Delsarte–Yudin and Cohn–Woo three-point bounds for 45 particles on the sphere S⁵ with the Riesz repulsion 1/r⁶

N = 45 classical particles lie on the unit sphere in ℝ⁶, and r is the chord between two. The energy E sums 1/r⁶ over all 990 pairs, and E₀ is its minimum.

Bounds are rounded outwards (lower ones down, upper ones up). The percentages that pairs and triples leave or close come from the printed bounds.

With t = x·y = 1 − r²/2, a pair has f(t) = 1/(2 − 2t)³. The zonal polynomials of S⁵ are P₁ = t, P₂ = (6t² − 1)/5, P₃ = (8t³ − 3t)/5, P₄ = (80t⁴ − 48t² + 3)/35, P₅ = (24t⁵ − 20t³ + 3t)/7, P₆ = (112t⁶ − 120t⁴ + 30t² − 1)/21, … By the addition theorem, each structure factor S_k = 1 + (2/45) Σ_pairs P_k(t) is a sum of squares. For h = Σ c_k P_k,
E = 1012.5 c₀ − 22.5 h(1) + Σ_pairs (f − h) + 22.5 Σ_(k≥1) c_k S_k,
so E₀ ≥ 1012.5 c₀ − 22.5 h(1) if h ≤ f and c₁, c₂, … ≥ 0.

Where should h touch f? The uniform moments are ⟨t^j⟩ = 0, 1/6, 0, 1/16, 0, 1/32, … If S₁ to S_m vanished, a particle's 44 partners would have Σ t^j = 45⟨t^j⟩ − 1 = −1, 13/2, −1, 29/16, −1, 13/32, … up to j = m. Rule m, the Gauss or Radau quadrature for these sums, puts w partners at each root t of a polynomial. As f's derivatives are nonnegative, its Hermite interpolant there is an h ≤ f. Each has c_k ≥ 0, and proves E₀ ≥ 22.5 Σ w f. The last column is the rule's own 1 + Σ w P_(m+1)(t), which no real configuration can make negative. All entries are calculated from the unrounded t and w.
m | polynomial | t (w) | f(t) | lower bound | S_(m+1)
1 | 44t + 1 | −0.023 (44) | 0.1169 | 115 | −7.8
2 | (t + 1)(86t − 11) | −1 (5.88), 0.128 (38.12) | 0.01563, 0.1885 | 163.7 | −7.7
3 | 76t² + 10t − 11 | −0.452 (19.55), 0.320 (24.45) | 0.04084, 0.3981 | 236.9 | −1.7
4 | (t + 1)(88t² − 2t − 11) | −1 (1.14), −0.342 (21.92), 0.365 (20.94) | 0.01563, 0.05168, 0.4884 | 255.99 | −0.37
5 | 48t³ + 40t² − 8t − 5 | −0.889 (1.94), −0.316 (21.68), 0.371 (20.38) | 0.01854, 0.05490, 0.5029 | 258.19 | 3.3
At m = 6, the rule has a root outside (−1, 1). Rule 5 has S₇ = 1.4, S₈ = −0.38, S₉ = 0.86, S₁₀ = 1.3, S₁₁ = 1.2. Imposing S_k ≥ 0 up to k = 20 gives 258.31.

For an explicit h of degree 5, round the nodes to −0.9, −0.9, −0.3, −0.3, 0.35, 0.35 (doubled where h is tangent). Calculated unrounded and shown to 5 decimals, f's divided differences are
order 0: 0.01822, 0.01822, 0.0569, 0.0569, 0.45517, 0.45517
order 1: 0.02878, 0.06445, 0.1313, 0.61272, 2.10077
order 2: 0.05946, 0.11141, 0.74065, 2.2893
order 3: 0.08658, 0.5034, 2.38253
order 4: 0.33346, 1.5033
order 5: 0.93588
h = 0.01822 + 0.02878(t + 0.9) + 0.05946(t + 0.9)² + 0.08658(t + 0.9)²(t + 0.3) + 0.33346(t + 0.9)²(t + 0.3)² + 0.93588(t + 0.9)²(t + 0.3)²(t − 0.35)
= 0.11375 + 0.32473t + 0.8594t² + 1.95377t³ + 2.25201t⁴ + 0.93588t⁵
= 0.39774 + 1.23288 P₁ + 1.84217 P₂ + 1.70854 P₃ + 0.98525 P₄ + 0.27296 P₅.
Here f − h = (t + 0.9)²(t + 0.3)²(t − 0.35)² f⁽⁶⁾(ξ)/720 ≥ 0, h(1) = 6.4395 and E₀ ≥ 257.8.

Could real particles follow rule 5? Call its shells A, B, C. The polynomials ℓ_a = Σ ℓ_ak P_k that are 1 on shell a and 0 on the others are 0.0685 − 0.077 P₁ + 1.1532 P₂, 0.4149 − 1.3145 P₁ − 2.1158 P₂, 0.5166 + 1.3916 P₁ + 0.9627 P₂. Sums of their products would be uniform averages, so a pair in shell c, at t, would carry 45 Σ ℓ_ak ℓ_bk P_k(t)/n_k − ℓ_a(1)δ_bc − ℓ_b(1)δ_ac triangles with the other sides a and b, where n_k = 1, 6, 20 counts harmonics. The table uses the unrounded t and ℓ, and takes each triangle on one of its sides.
ab on c | Gram determinant | count
AA on A | −2.776 | 0.121
AB on A | −1.179 | −0.49
AC on A | −0.132 | 1.306
BB on A | −0.167 | 3.762
BC on A | 0.181 | 18.412
CC on A | −0.311 | 0.661
BB on B | 0.638 | 8.875
BC on B | 0.737 | 11.473
CC on B | 0.538 | 7.26
CC on C | 0.689 | 11.59
The count is negative for AB on A. The count is positive, although a negative determinant forbids the triangle, for AA on A, AC on A, BB on A and CC on A.

For three distinct particles x, y, z let u = x·y, v = x·z, p = y·z − uv and q = (1 − u²)(1 − v²). The zonal polynomials of the azimuths about x become Q₀ = 1, Q₁ = p, Q₂ = (5p² − q)/4, Q₃ = (7p³ − 3pq)/4, Q₄ = (21p⁴ − 14p²q + q²)/8, Q₅ = (33p⁵ − 30p³q + 5pq²)/8, … Averaged over triples, M_k[i, j] = 43⟨u^i v^j Q_k⟩ + ⟨u^(i+j) (1 − u²)^k⟩ is positive semidefinite, by the same addition theorem, and the Gram determinant requires q ≥ p². A semidefinite program adds this up to total degree D, and interval arithmetic verifies its bound.
D | moments | nearest shells t (w) with w > 0.06, uncertified | lower bound | seconds
10 | 66 | …, −0.93 (0.5), −0.41 (13.4), −0.19 (9.6), 0.37 (19.6), 0.48 (0.3) | 259.56 | 0.5
12 | 101 | …, −0.46 (8.2), −0.28 (12.8), −0.02 (2.3), 0.38 (19.3), 0.51 (0.2) | 260.38 | 1.3
14 | 146 | …, −0.55 (1.9), −0.37 (14.7), −0.15 (6.3), 0.22 (1.7), 0.38 (18.3) | 260.69 | 7.5
16 | 203 | …, −0.39 (15.7), −0.24 (3), −0.05 (4.5), 0.33 (6.4), 0.4 (13) | 261.11 | 22

The best of 1000 numerical descents has, numerically, 4 kinds of site (20 + 12 + 12 + 1), with t from −1 to 0.481. Its verified energy gives 261.11 ≤ E₀ ≤ 263.03. Pairs alone leave 1.8% of the upper bound. Triples close 26.5% of that at D = 10, 43.9% at D = 12, 50.4% at D = 14 and 59.3% at D = 16, leaving 0.73%.

At D = 12 the gain over pairs (uncertified) falls to 78% without M₀, 37% without M₁, 59% without M₂ and 79% without M₃. It stays above 95% without any one of q ≥ p², M₄ and M₅. These tests don't cover the other constraints. At D = 16, S₁ to S₉ are 0.00017, 0.00093, 0, 0.0013, 0.060, 3.6, 0.34, 0.94, 0.094 in the relaxed optimum (where 0 means under 10⁻⁴) and 5.9×10⁻⁵, 0.00020, 0.0027, 0.010, 0.058, 3.7, 0.077, 1.1, 0.046 in the trial. On the trial, the certificate's slack comes from penalized triangles (51%), M₃ (13%), M₁ (12%), M₄ (12%), M₀ (10%) and smaller terms (2%). No pair's slack can exceed the gap, so interval bounds on it show that a ground state has every r ≥ 0.6.